A Jastrow factor for the transverse-field Ising model on a graph of five sites and five bonds

Each site has a spin ½ with Pauli matrices X, Y, Z, and a string is a product of these. Enclose the lowest eigenvalue E₀ of
  (a) H = 2Z₁Z₂ + Z₂Z₃ + Z₂Z₄ + Z₃Z₄ + 2Z₄Z₅ − 5X₁ − X₂ − 5X₃ − X₄ − 5X₅
  (b) H = −4Z₁Z₂ − 4Z₂Z₃ − 4Z₂Z₄ − 4Z₃Z₄ − 4Z₄Z₅ − X₁ − X₂ − X₃ − X₄ − X₅

Bounds are rounded outwards (lower ones down, upper ones up). Percentages come from the rounded numbers as printed.

(a) Call a bond broken if its ZZ term is positive, and let ψ be the product of a factor x for each broken bond. No off-diagonal element of H is positive, so the least value of Hψ/ψ is a lower bound (Barta). Flipping a spin multiplies ψ by x for each of its bonds that breaks, and by 1/x for each that heals. Divide the size of each ZZ coupling into shares for its first and second site. Then Hψ/ψ is a sum over sites of a field term, the coefficient of X times those factors, and a bond term, the shares of the broken bonds minus those of the others. Each site can be minimized separately. Take
bond | x | shares of its two sites
1–2 | 3/4 | 3/2, 1/2
2–3 | 4/5 | 0, 1
2–4 | 3/4 | 1/2, 1/2
3–4 | 4/5 | 1, 0
4–5 | 3/4 | 1/2, 3/2
Each line names a site's bonds, and gives its field term plus its bond term for every pattern, in binary order with 1 for broken (00, 01, 10, 11 for two bonds):
  sites 1 (1–2) and 5 (4–5), x = (3/4), shares (3/2): −15/4 − 3/2, −20/3 + 3/2; least −21/4
  sites 2 (1–2, 2–3, 2–4) and 4 (2–4, 3–4, 4–5), x = (3/4, 4/5, 3/4), shares (1/2, 0, 1/2): −9/20 − 1, −4/5, −45/64 − 1, −5/4, −4/5, −64/45 + 1, −5/4, −20/9 + 1; least −109/64
  site 3 (2–3, 3–4), x = (4/5, 4/5), shares (1, 1): −16/5 − 2, −5, −5, −125/16 + 2; least −93/16
So E₀ ≥ −21/4 − 109/64 − 93/16 − 109/64 − 21/4 = −631/32 ≥ −19.7188.

For an upper bound, start from the state with X₁ = X₂ = X₃ = X₄ = X₅ = 1. With c = cos θ and s = sin θ, U = exp(iθG/2) has U†PU = cP + i·sPG if P anticommutes with G. Apply U in turn for
  G = Z₄Y₅, c₁ = 24/25, s₁ = −7/25
  G = Y₁Z₂, c₂ = 24/25, s₂ = −7/25
  G = Z₂Y₄, c₃ = 12/13, s₃ = −5/13
Only products of the fixed strings have nonzero means in the starting state, so ⟨Z₁Z₂⟩ = s₂ = −7/25, ⟨Z₂Z₃⟩ = ⟨Z₃Z₄⟩ = 0, ⟨Z₂Z₄⟩ = c₁s₃ = −24/65, ⟨Z₄Z₅⟩ = s₁c₃ = −84/325, ⟨X₁⟩ = c₂ = 24/25, ⟨X₂⟩ = c₂c₃ = 288/325, ⟨X₃⟩ = 1, ⟨X₄⟩ = c₁c₃ = 288/325, ⟨X₅⟩ = c₁ = 24/25. This gives ⟨H⟩ = 2·(−7/25) − 24/65 + 2·(−84/325) − 5·(24/25) − 288/325 − 5 − 288/325 − 5·(24/25) = −5791/325 ≤ −17.8184.

Hence −19.7188 ≤ E₀ ≤ −17.8184, a gap of 11% of the trial energy's depth below the spectrum's mean (at 0). Numerically (uncertified) E₀ ≈ −17.9843, so the lower bound has 91% of the slack.

(b) Take
bond | x | shares of its two sites
1–2 | 1/5 | 5/2, 3/2
2–3 | 1/2 | 11/4, 5/4
2–4 | 4/5 | 2, 2
3–4 | 1/2 | 5/4, 11/4
4–5 | 1/5 | 3/2, 5/2
The site terms are
  sites 1 (1–2) and 5 (4–5), x = (1/5), shares (5/2): −1/5 − 5/2, −5 + 5/2; least −27/10
  site 2 (1–2, 2–3, 2–4), x = (1/5, 1/2, 4/5), shares (3/2, 11/4, 2): −2/25 − 25/4, −1/8 − 9/4, −8/25 − 3/4, −1/2 + 13/4, −2 − 13/4, −25/8 + 3/4, −8 + 9/4, −25/2 + 25/4; least −633/100
  site 3 (2–3, 3–4), x = (1/2, 1/2), shares (5/4, 5/4): −1/4 − 5/2, −1, −1, −4 + 5/2; least −11/4
  site 4 (2–4, 3–4, 4–5), x = (4/5, 1/2, 1/5), shares (2, 11/4, 3/2): −2/25 − 25/4, −2 − 13/4, −8/25 − 3/4, −8 + 9/4, −1/8 − 9/4, −25/8 + 3/4, −1/2 + 13/4, −25/2 + 25/4; least −633/100
So E₀ ≥ −27/10 − 633/100 − 11/4 − 633/100 − 27/10 = −20.81.

For an upper bound, take these blocks side by side (unnormalized, with Z = 1 on ↑):
  7|↑↑⟩ + |↓↑⟩ on sites 1 and 2, with ⟨X₁⟩ = 7/25, ⟨X₂⟩ = 0, ⟨Z₂⟩ = 1, ⟨Z₁Z₂⟩ = 24/25
  7|↑↑↑⟩ + |↑↑↓⟩ on sites 3, 4 and 5, with ⟨X₃⟩ = ⟨X₄⟩ = 0, ⟨Z₃⟩ = ⟨Z₄⟩ = ⟨Z₃Z₄⟩ = 1, ⟨X₅⟩ = 7/25, ⟨Z₄Z₅⟩ = 24/25
A term's mean is the product of its parts' means in the blocks. This gives ⟨H⟩ = −4·(24/25) − 4 − 4 − 4 − 4·(24/25) − 7/25 − 7/25 = −20.24.

Hence −20.81 ≤ E₀ ≤ −20.24, a gap of 2.8% of the trial energy's depth below the spectrum's mean (at 0). Numerically E₀ ≈ −20.3952, so the lower bound has 73% of the slack.